Building the Kantorovich potential of five electrons on 11 sites of a honeycomb lattice

A finite lattice model has five electrons, at most one per site. Along two unit vectors at 60°, the sites are A (3,0), B (4,0), C (1,1), D (2,1), E (4,1), F (0,2), G (3,2), H (0,3), J (1,3), K (1,4), L (2,4):

      A B
   C D   E
  F     G
   H J
      K L

The softened Coulomb pair energy 120/(r + 1) is rounded to w = 60, 44, 40, 33, 30, 27, 26 at squared distances r² = 1, 3, 4, 7, 9, 12, 13. The mean occupations are ρ = A 0.3, B 0.4, C 0.25, D 0.35, E 0.5, F 0.3, G 0.55, H 0.4, J 0.5, K 0.65, L 0.8. A plan is a mixture of configurations (lists of occupied sites) with these means, and V is the least mean repulsion of any plan. No quantum state with these occupations has less.

The pair energies are
   B  C  D  E  F  G  H  J  K  L
A 60 44 60 44 33 40 30 33 27 26
B    33 44 60 27 44 26 30 26 27
C       60 30 60 33 44 40 30 26
D          40 44 44 40 44 33 30
E             26 60 27 33 30 33
F                30 60 44 33 27
G                   33 44 40 44
H                      60 44 33
J                         60 44
K                            60

Given any potential u on the sites, call a configuration's repulsion minus its sum of u its net energy. If c is the lowest of the 462 net energies, averaging gives V ≥ c + Σ u_i ρ_i. Start from the Hartree potential Σ_{j≠i} w_ij ρ_j, rounded: u = A 177, B 168, C 176, D 191, E 173, F 170, G 189, H 179, J 199, K 180, L 159. The lowest is BCGHK, with c = 353 − 168 − 176 − 189 − 179 − 180 = −539, so V ≥ −539 + 887.9 = 348.9.

If every lowest configuration has at most k electrons in a set S, but ρ(S) > k, raising u on S by δ gains δ(ρ(S) − k), until a fuller configuration ties. Each step scans many sets for an S with a large gain. It lists the configurations that are lowest, then one that ties with them soonest and its present net energy.
1. S = KL has ρ = 1.45 but gets 1 from BCGHK. AEFKL has 2 there, at 339 − 177 − 173 − 170 − 180 − 159 = −520, so δ = 19. Now u = (177, 168, 176, 191, 173, 170, 189, 179, 199, 199, 178), c = −558, V ≥ 357.45.
2. S = DGJL has ρ = 2.2 but gets 1 from AEFKL, BCGHK. BDFKL has 2 there, at 351 − 168 − 191 − 170 − 199 − 178 = −555, so δ = 3. Now u = (177, 168, 176, 194, 173, 170, 192, 179, 202, 199, 181), c = −561, V ≥ 361.05.
3. S = EGHJKL has ρ = 3.4 but gets at most 3 from AEFKL, BCGHK, BDFKL, DEFKL. DEHKL has 4 there, at 370 − 194 − 173 − 179 − 199 − 181 = −556, so δ = 5. Now u = (177, 168, 176, 194, 178, 170, 197, 184, 207, 204, 186), c = −576, V ≥ 363.05.
4. S = BDGJL has ρ = 2.6 but gets at most 2 from AEFKL, BCGHK, DEFKL, DEHKL. BDGHK has 3 there, at 374 − 168 − 194 − 197 − 184 − 204 = −573, so δ = 3. Now u = (177, 171, 176, 197, 178, 170, 200, 184, 210, 204, 189), c = −582, V ≥ 364.85.
5. S = ABEGJKL has ρ = 3.7 but gets 3 from BCGHK, BDGHK, BDHKL, DEFKL, DEHKL. AEFJL has 4 there, at 343 − 177 − 178 − 170 − 210 − 189 = −581, so δ = 1. Now u = (178, 172, 176, 197, 179, 170, 201, 184, 211, 205, 190), c = −585, V ≥ 365.55.
6. S = EG has ρ = 1.05 but gets at most 1 from AEFJL, AFGJL, BCGHK, BCGJK, BCGJL, BDGHK, BDHKL, DEFKL, DEHKL. DEGHK has 2 there, at 391 − 197 − 179 − 201 − 184 − 205 = −575, so δ = 10. Now u = (178, 172, 176, 197, 189, 170, 211, 184, 211, 205, 190), c = −595, V ≥ 366.05.
7. S = ABDEGJKL has ρ = 4.05 but gets at most 4 from AEFJL, AFGJL, BCGHK, BCGJK, BCGJL, BDGHK, DEFKL, DEGHK, DEHKL. BDGJK has 5 there, at 409 − 172 − 197 − 211 − 211 − 205 = −587, so δ = 8. Now u = (186, 180, 176, 205, 197, 170, 219, 184, 219, 213, 198), c = −627, V ≥ 366.45.
8. S = ABEGHJKL has ρ = 4.1 but gets at most 4 from AEFJL, AFGJL, BCGJK, BCGJL, BDGHK, BDGJK, DEFKL, DEGHK, DEHKL. AEGHK has 5 there, at 375 − 186 − 197 − 219 − 184 − 213 = −624, so δ = 3. Now u = (189, 183, 176, 205, 200, 170, 222, 187, 222, 216, 201), c = −639, V ≥ 366.75.
9. S = BEFGKL has ρ = 3.2 but gets 3 from AEFJL, AEGHK, AEHKL, AFGJL, BCGJK, BCGJL, BDGHK, BDGJK, DEGHK, DEHKL. AFGKL has 4 there, at 360 − 189 − 170 − 222 − 216 − 201 = −638, so δ = 1. Now u = (189, 184, 176, 205, 201, 171, 223, 187, 222, 217, 202), c = −642, V ≥ 366.95.
10. S = BEFGHJKL has ρ = 4.1 but gets 4 from AEFJL, AEGHK, AEHKL, AFGJL, AFGKL, BCGJK, BCGJL, BDGHK, BDGJK, DEGHK, DEHKL. BFGJL has 5 there, at 361 − 184 − 171 − 223 − 222 − 202 = −641, so δ = 1. Now u = (189, 185, 176, 205, 202, 172, 224, 188, 223, 218, 203), c = −646, V ≥ 367.05.

The lowest configurations can now be mixed into ρ, and such a plan attains the bound:
probability | configuration | repulsion | sum of u
0.3 | DEHKL | 40 + 40 + 33 + 30 + 27 + 30 + 33 + 44 + 33 + 60 = 370 | 1016
0.15 | BCGJL | 33 + 44 + 30 + 27 + 33 + 40 + 26 + 44 + 44 + 44 = 365 | 1011
0.1 | AEFJL | 44 + 33 + 33 + 26 + 26 + 33 + 33 + 44 + 27 + 44 = 343 | 989
0.1 | AFGKL | 33 + 40 + 27 + 26 + 30 + 33 + 27 + 40 + 44 + 60 = 360 | 1006
0.1 | BCGJK | 33 + 44 + 30 + 26 + 33 + 40 + 30 + 44 + 40 + 60 = 380 | 1026
0.1 | BFGJL | 27 + 44 + 30 + 27 + 30 + 44 + 27 + 44 + 44 + 44 = 361 | 1007
0.05 | AEGHK | 44 + 40 + 30 + 27 + 60 + 27 + 30 + 33 + 40 + 44 = 375 | 1021
0.05 | AEHKL | 44 + 30 + 27 + 26 + 27 + 30 + 33 + 44 + 33 + 60 = 354 | 1000
0.05 | BDGJK | 44 + 44 + 30 + 26 + 44 + 44 + 33 + 44 + 40 + 60 = 409 | 1055
Hence V = 0.3·370 + 0.15·365 + 0.1·343 + 0.1·360 + 0.1·380 + 0.1·361 + 0.05·375 + 0.05·354 + 0.05·409 = 367.05, which is 76.71 below the mean field, Σ_{i<j} w_ij ρ_i ρ_j = 443.76. Relative to that 76.71, the gap was 24% initially, 7.8% after step 2, 2.0% after step 5, 0.39% after step 8 and 0.13% after step 9.

An error in the potential leaves the bound valid, at this price:
change | a lowest configuration | change in c | change in Σ u_i ρ_i | loss
u_L + 5 | AEFJL | −5 | 4 | 1
u_L − 5 | AEGHK | 0 | −4 | 4
u_G + 5 | AEGHK | −5 | 2.75 | 2.25
u_G − 5 | AEFJL | 0 | −2.75 | 2.75
u_J + 5 | AEFJL | −5 | 2.5 | 2.5
u_J − 5 | AEGHK | 0 | −2.5 | 2.5
u_H + 5 | AEGHK | −5 | 2 | 3
u_H − 5 | AEFJL | 0 | −2 | 2